Bazley's bounds for a two-electron quantum dot

Two electrons in ℝ² have H = ½(p₁² + p₂² + r₁² + r₂²) + V in oscillator units, with V = 8/r at distance r. In effective atomic units that is ω = 1/64. E is the lowest level with relative angular momentum 2 (a singlet) and an unexcited centre of mass.

Bounds are rounded outwards (lower ones down, upper ones up). Gaps and other percentages come from the printed numbers.

Write the state as f(r) times the free r² exp(−r²/4). On f, H = 4 + K + V, and means ⟨…⟩ have the weight r⁵ exp(−r²/2). Here Krᵏ = k rᵏ − k(k + 4) rᵏ⁻², so Kr² = −12 + 2r² and Kr⁴ = −32r² + 4r⁴. ⟨Krᵏ⟩ = 0 and ⟨r⟩ = μ = (15/8)√(π/2) ≈ 2.349964 give ⟨r⁻¹⟩ = (1/5)μ, ⟨r²⟩ = 6, ⟨r³⟩ = 7μ, ⟨r⁴⟩ = 48, ⟨r⁵⟩ = 63μ, ⟨r⁶⟩ = 480, ⟨r⁷⟩ = 693μ, ⟨r⁸⟩ = 5760 and ⟨r⁹⟩ = 9009μ.

K has eigenfunctions f₀ = 1, f₁ = 1 − (1/6)r² and f₂ = 1 − (1/3)r² + (1/48)r⁴, at 0, 2 and 4, and ⟨f₁²⟩ = ⟨1 − (1/3)r² + (1/36)r⁴⟩ = 1 − 2 + 4/3 = 1/3 and ⟨f₂²⟩ = ⟨1 − (2/3)r² + (11/72)r⁴ − (1/72)r⁶ + (1/2304)r⁸⟩ = 1 − 4 + 22/3 − 20/3 + 5/2 = 1/6. If P projects on the first n, Schwarz's inequality gives Bazley's V ≥ P(PV⁻¹P)⁻¹P. K plus this smaller operator is an n × n matrix with all other levels untouched, so its levels are lower bounds. V⁻¹ = r/8 needs
⟨f₀|r|f₀⟩ = ⟨r⟩ = μ
⟨f₀|r|f₁⟩ = ⟨r − (1/6)r³⟩ = μ − (7/6)μ = −(1/6)μ
⟨f₁|r|f₁⟩ = ⟨r − (1/3)r³ + (1/36)r⁵⟩ = μ − (7/3)μ + (7/4)μ = (5/12)μ
⟨f₀|r|f₂⟩ = ⟨r − (1/3)r³ + (1/48)r⁵⟩ = μ − (7/3)μ + (21/16)μ = −(1/48)μ
⟨f₁|r|f₂⟩ = ⟨r − (1/2)r³ + (11/144)r⁵ − (1/288)r⁷⟩ = μ − (7/2)μ + (77/16)μ − (77/32)μ = −(3/32)μ
⟨f₂|r|f₂⟩ = ⟨r − (2/3)r³ + (11/72)r⁵ − (1/72)r⁷ + (1/2304)r⁹⟩ = μ − (14/3)μ + (77/8)μ − (77/8)μ + (1001/256)μ = (187/768)μ.
Normalized, V⁻¹ ≈ [[0.2937, −0.08480, −0.01499], [−0.08480, 0.3672, −0.1168], [−0.01499, −0.1168, 0.4291]], which is inverted before rounding.
n = 1 gives the level 8/(μ) ≈ 3.404, but f₁ stays at 2, so only E − 4 ≥ 2.
For n = 2, inverting and adding K gives [[3.647, 0.842], [0.842, 4.918]], with lowest eigenvalue 4.2825 − √(0.6355² + 0.842²) ≈ 3.228 < 4, so E − 4 ≥ 3.227.
For n = 3, inverting and adding K gives [[3.7083, 0.9827, 0.3971], [0.9827, 5.2422, 0.9170], [0.3971, 0.9170, 6.5938]], with lowest eigenvalue 3.228 < 6, so E − 4 ≥ 3.227.

From above, ⟨1/r − (1/6)r⟩ = (1/5)μ − (1/6)μ = (1/30)μ and ⟨1/r − (1/3)r + (1/36)r³⟩ = (1/5)μ − (1/3)μ + (7/36)μ = (11/180)μ give the Ritz matrix [[3.760, 1.085], [1.085, 5.447]], with lowest eigenvalue 4.6035 − √(0.8435² + 1.085²) ≈ 3.229. Here are the bounds on E − 4, with gaps relative to V's shift of this level, about 3.23.
n | lower | upper | gap
1 | 2.000 | 3.760 | 54%
2 | 3.2276 | 3.2288 | 0.037%
4 | 3.22794 | 3.22815 | 0.0065%
8 | 3.228016 | 3.228069 | 0.0016%
16 | 3.228043 | 3.228054 | 0.00034%
32 | 3.2280501 | 3.2280520 | 5.9×10⁻⁵%
The last step divides the gap by 0.00034/(5.9×10⁻⁵) ≈ 5.8 ≈ 2^2.5, and 81% of the rest is the lower bound's, measured from the middle of the final enclosure. Even functions miss the cusp f′(0)/f(0) = 8/5. Inner projections and Rayleigh–Ritz on 6 powers of r, odd ones included (10 ms), give 3.22805164056 ≤ E − 4 ≤ 3.22805164059. Altogether 7.22805164056 ≤ E ≤ 7.22805164059.